Ground-state positivity for the XY model in a field on an open chain of three sites

Each site has a spin ½ with Pauli matrices X, Y, Z, and a string is a product of these. Without a trial state, bound ⟨O⟩ from below in every ground state, for
  (a) H = −2X₁X₂ − 3X₂X₃ − 3Y₁Y₂ + 2Y₂Y₃ − 4Z₁ − 4Z₂ − Z₃
    O = Z₂
  (b) H = −4X₁X₂ − 4X₂X₃ − 3Y₁Y₂ − 3Y₂Y₃ − Z₁ − Z₂ − Z₃
    O = Y₂Y₃
  (c) H = 3X₁X₂ + 3X₂X₃ − 2Y₁Y₂ − 2Y₂Y₃ − Z₁ − 5Z₂ − Z₃
    O = Z₂

Lower bounds are rounded down. Percentages come from the rounded numbers as printed.

(a) No operator A can lower a ground state's energy E₀, so ⟨A†[H, A]⟩ = ⟨A†(H − E₀)A⟩ ≥ 0. Write Re for the Hermitian part. Squares have nonnegative means in any state. A commutator with H has mean 0 in any eigenstate. Take
  A₁ = 8Y₂ − 7iX₂ − 2iX₁Z₂ + 4iZ₂X₃ + Y₃
    [H, A₁] = −32iX₁Z₂ − 72Y₂ − 4X₁Y₂X₃ + 8X₁X₂Y₃ − 48iZ₂X₃ + 2iX₃ − 6iX₂Z₃ + 26Y₁Z₂ + 24Y₁X₂X₃ − 20Z₂Y₃ + 64iX₂
    Re(A₁†[H, A₁]) = −1152 + 136X₁X₂ − 64X₁X₃ + 656X₂X₃ − 96Z₂Z₃ + 278Y₁Y₂ − 252Y₂Y₃ − 52Z₁ + 1004Z₂ − 36Z₃ + 24X₁Z₂X₃ + 26Y₁Z₂Y₃
  A₂ = 6 − 3Z₂ − 6X₁X₂ − 2X₂X₃ + 6Y₂Y₃ − 3iY₂X₃ − 5iY₁X₂
    A₂†A₂ = 155 − 48Z₂ − 72X₁X₂ − 6X₂X₃ + 72Y₂Y₃ − 30Y₁Y₂ + 24X₁X₃ − 36X₁Z₂X₃ − 60Z₁ + 24Z₂Z₃ − 36Z₃ − 60Y₁Z₂Y₃
  i[H, X₁Y₂]/2 = 2Z₂ + 3X₁Z₂X₃ − 3Z₁ + 4Y₁Y₂ − 4X₁X₂, whose mean is 0
  i[H, Y₂X₃]/2 = 2X₁Z₂X₃ + 3Z₂ + 2Z₃ − 4X₂X₃ + Y₂Y₃, whose mean is 0
  i[H, Y₁X₂]/2 = 2Z₁ − 3Z₂ + 2Y₁Z₂Y₃ − 4X₁X₂ + 4Y₁Y₂, whose mean is 0
  i[H, X₂Y₃]/2 = 3Z₃ − 3Y₁Z₂Y₃ + 2Z₂ + 4Y₂Y₃ − X₂X₃, whose mean is 0
Let W = Re(A₁†[H, A₁]) + 4A₂†A₂ − 74(i[H, X₁Y₂]/2) + 171(i[H, Y₂X₃]/2) + 35(i[H, Y₁X₂]/2) − 52(i[H, X₂Y₃]/2), and compare it with O term by term:
operator | coefficient in W | in 968·O
Z₂ | 1004 + 4·(−48) − 74·2 + 171·3 + 35·(−3) − 52·2 = 968 | 968
X₁X₂ | 136 + 4·(−72) − 74·(−4) + 35·(−4) = 4 | 0
X₁X₃ | −64 + 4·24 = 32 | 0
X₂X₃ | 656 + 4·(−6) + 171·(−4) − 52·(−1) = 0 | 0
Z₂Z₃ | −96 + 4·24 = 0 | 0
Y₁Y₂ | 278 + 4·(−30) − 74·4 + 35·4 = 2 | 0
Y₂Y₃ | −252 + 4·72 + 171 − 52·4 = −1 | 0
Z₁ | −52 + 4·(−60) − 74·(−3) + 35·2 = 0 | 0
Z₃ | −36 + 4·(−36) + 171·2 − 52·3 = 6 | 0
X₁Z₂X₃ | 24 + 4·(−36) − 74·3 + 171·2 = 0 | 0
Y₁Z₂Y₃ | 26 + 4·(−60) + 35·2 − 52·(−3) = 12 | 0
1 | −1152 + 4·155 = −532 | 0
So 968·O = W + 532 − 4X₁X₂ − 32X₁X₃ − 2Y₁Y₂ + Y₂Y₃ − 6Z₃ − 12Y₁Z₂Y₃. As ⟨W⟩ ≥ 0 and no string's mean exceeds 1 in size, ⟨O⟩ ≥ (532 − 4 − 32 − 2 − 1 − 6 − 12)/968 = 475/968 ≥ 0.4907.

Numerically (uncertified) the mean is 0.636, of which the bound proves 77%.

(b) Take
  A₁ = 6X₃ − 4iY₂Z₃ − X₁X₂X₃
    [H, A₁] = −32X₁Z₂Z₃ − 24X₃ + 36iY₂Z₃ + 2iY₁X₂X₃ + 8X₂Z₃ + 2iX₁Y₂X₃ − 12iY₃ + 2iX₁X₂Y₃
    Re(A₁†[H, A₁]) = −288 + 152X₁X₂ + 280Y₂Y₃ + 2Z₁ + 34Z₂ + 74Z₃ − 24X₁X₂Z₃ − 8Y₁Z₂Y₃ + 8X₁Z₂X₃
  A₂ = 3 − 4Y₂Y₃ − 2Z₂ − 2iX₁Z₂Y₃ + 2iY₂X₃
    A₂†A₂ = 37 − 24Y₂Y₃ − 12Z₂ − 16X₁X₂ − 16Z₃ − 8X₂X₃ + 8X₁X₂Z₃
  i[H, X₁Z₂Y₃]/2 = −4Y₂Y₃ + 3X₁X₂ + Y₁Z₂Y₃ − X₁Z₂X₃, whose mean is 0
  i[H, X₂Y₃]/2 = 4Z₃ − 3Y₁Z₂Y₃ − 3Z₂ + Y₂Y₃ − X₂X₃, whose mean is 0
  i[H, Y₂X₃]/2 = 4X₁Z₂X₃ + 4Z₂ − 3Z₃ − X₂X₃ + Y₂Y₃, whose mean is 0
Let W = Re(A₁†[H, A₁]) + 3A₂†A₂ − 34(i[H, X₁Z₂Y₃]/2) − 14(i[H, X₂Y₃]/2) − 10(i[H, Y₂X₃]/2):
operator | in W | in 320·O
Y₂Y₃ | 280 + 3·(−24) − 34·(−4) − 14 − 10 = 320 | 320
X₁X₂ | 152 + 3·(−16) − 34·3 = 2 | 0
Z₁ | 2 | 0
Z₂ | 34 + 3·(−12) − 14·(−3) − 10·4 = 0 | 0
Z₃ | 74 + 3·(−16) − 14·4 − 10·(−3) = 0 | 0
X₁X₂Z₃ | −24 + 3·8 = 0 | 0
Y₁Z₂Y₃ | −8 − 34 − 14·(−3) = 0 | 0
X₁Z₂X₃ | 8 − 34·(−1) − 10·4 = 2 | 0
X₂X₃ | 3·(−8) − 14·(−1) − 10·(−1) = 0 | 0
1 | −288 + 3·37 = −177 | 0
So 320·O = W + 177 − 2X₁X₂ − 2Z₁ − 2X₁Z₂X₃. Thus ⟨O⟩ ≥ (177 − 2 − 2 − 2)/320 = 171/320 ≥ 0.5343.

Numerically the mean is 0.632, of which the bound proves 85%.

(c) Take
  A₁ = 8X₂ + 6iY₂ + 3X₁ − 2iZ₂Y₃
    [H, A₁] = −36X₁Z₂ − 68X₂ − 12X₁Y₂Y₃ − 32Z₂X₃ + 32iY₁Z₂ − 6iY₁ − 8Y₁X₂Y₃ + 32iZ₂Y₃ − 80iY₂ + 12iZ₁Y₂
    Re(A₁†[H, A₁]) = −1088 − 444X₁X₂ − 192X₂X₃ + 272Y₁Y₂ − 128Y₁Y₃ + 356Y₂Y₃ + 90Z₁ + 940Z₂ − 64Z₃ − 96X₁Z₂X₃ + 60Y₁Z₂Y₃ − 192Z₁Z₂
  A₂ = 9Z₂ + 5X₁X₂ − 3Y₂Y₃ + 8iX₁Y₂ + 4iY₁X₂ + 6iX₂Y₃
    A₂†A₂ = 231 + 144X₁X₂ − 72Y₁Y₂ − 108Y₂Y₃ − 116Z₂ − 40Z₁ − 24Y₁Z₂Y₃ + 64Z₁Z₂ + 48Y₁Y₃
  i[H, X₁Y₂]/2 = −3Z₂ − 3X₁Z₂X₃ − 2Z₁ + Y₁Y₂ − 5X₁X₂, whose mean is 0
  i[H, Y₂X₃]/2 = −3X₁Z₂X₃ − 3Z₂ − 2Z₃ − 5X₂X₃ + Y₂Y₃, whose mean is 0
  i[H, Y₁X₂]/2 = −3Z₁ − 2Z₂ − 2Y₁Z₂Y₃ − X₁X₂ + 5Y₁Y₂, whose mean is 0
  i[H, X₂Y₃]/2 = −3Z₃ − 2Y₁Z₂Y₃ − 2Z₂ + 5Y₂Y₃ − X₂X₃, whose mean is 0
Let W = Re(A₁†[H, A₁]) + 3A₂†A₂ + (i[H, X₁Y₂]/2) − 37(i[H, Y₂X₃]/2) − 11(i[H, Y₁X₂]/2) + (i[H, X₂Y₃]/2):
operator | in W | in 720·O
Z₂ | 940 + 3·(−116) − 3 − 37·(−3) − 11·(−2) − 2 = 720 | 720
X₁X₂ | −444 + 3·144 − 5 − 11·(−1) = −6 | 0
X₂X₃ | −192 − 37·(−5) − 1 = −8 | 0
Y₁Y₂ | 272 + 3·(−72) + 1 − 11·5 = 2 | 0
Y₁Y₃ | −128 + 3·48 = 16 | 0
Y₂Y₃ | 356 + 3·(−108) − 37 + 5 = 0 | 0
Z₁ | 90 + 3·(−40) − 2 − 11·(−3) = 1 | 0
Z₃ | −64 − 37·(−2) − 3 = 7 | 0
X₁Z₂X₃ | −96 − 3 − 37·(−3) = 12 | 0
Y₁Z₂Y₃ | 60 + 3·(−24) − 11·(−2) − 2 = 8 | 0
Z₁Z₂ | −192 + 3·64 = 0 | 0
1 | −1088 + 3·231 = −395 | 0
So 720·O = W + 395 + 6X₁X₂ + 8X₂X₃ − 2Y₁Y₂ − 16Y₁Y₃ − Z₁ − 7Z₃ − 12X₁Z₂X₃ − 8Y₁Z₂Y₃. Thus ⟨O⟩ ≥ (395 − 6 − 8 − 2 − 16 − 1 − 7 − 12 − 8)/720 = 67/144 ≥ 0.4652.

Numerically the mean is 0.641, of which the bound proves 73%.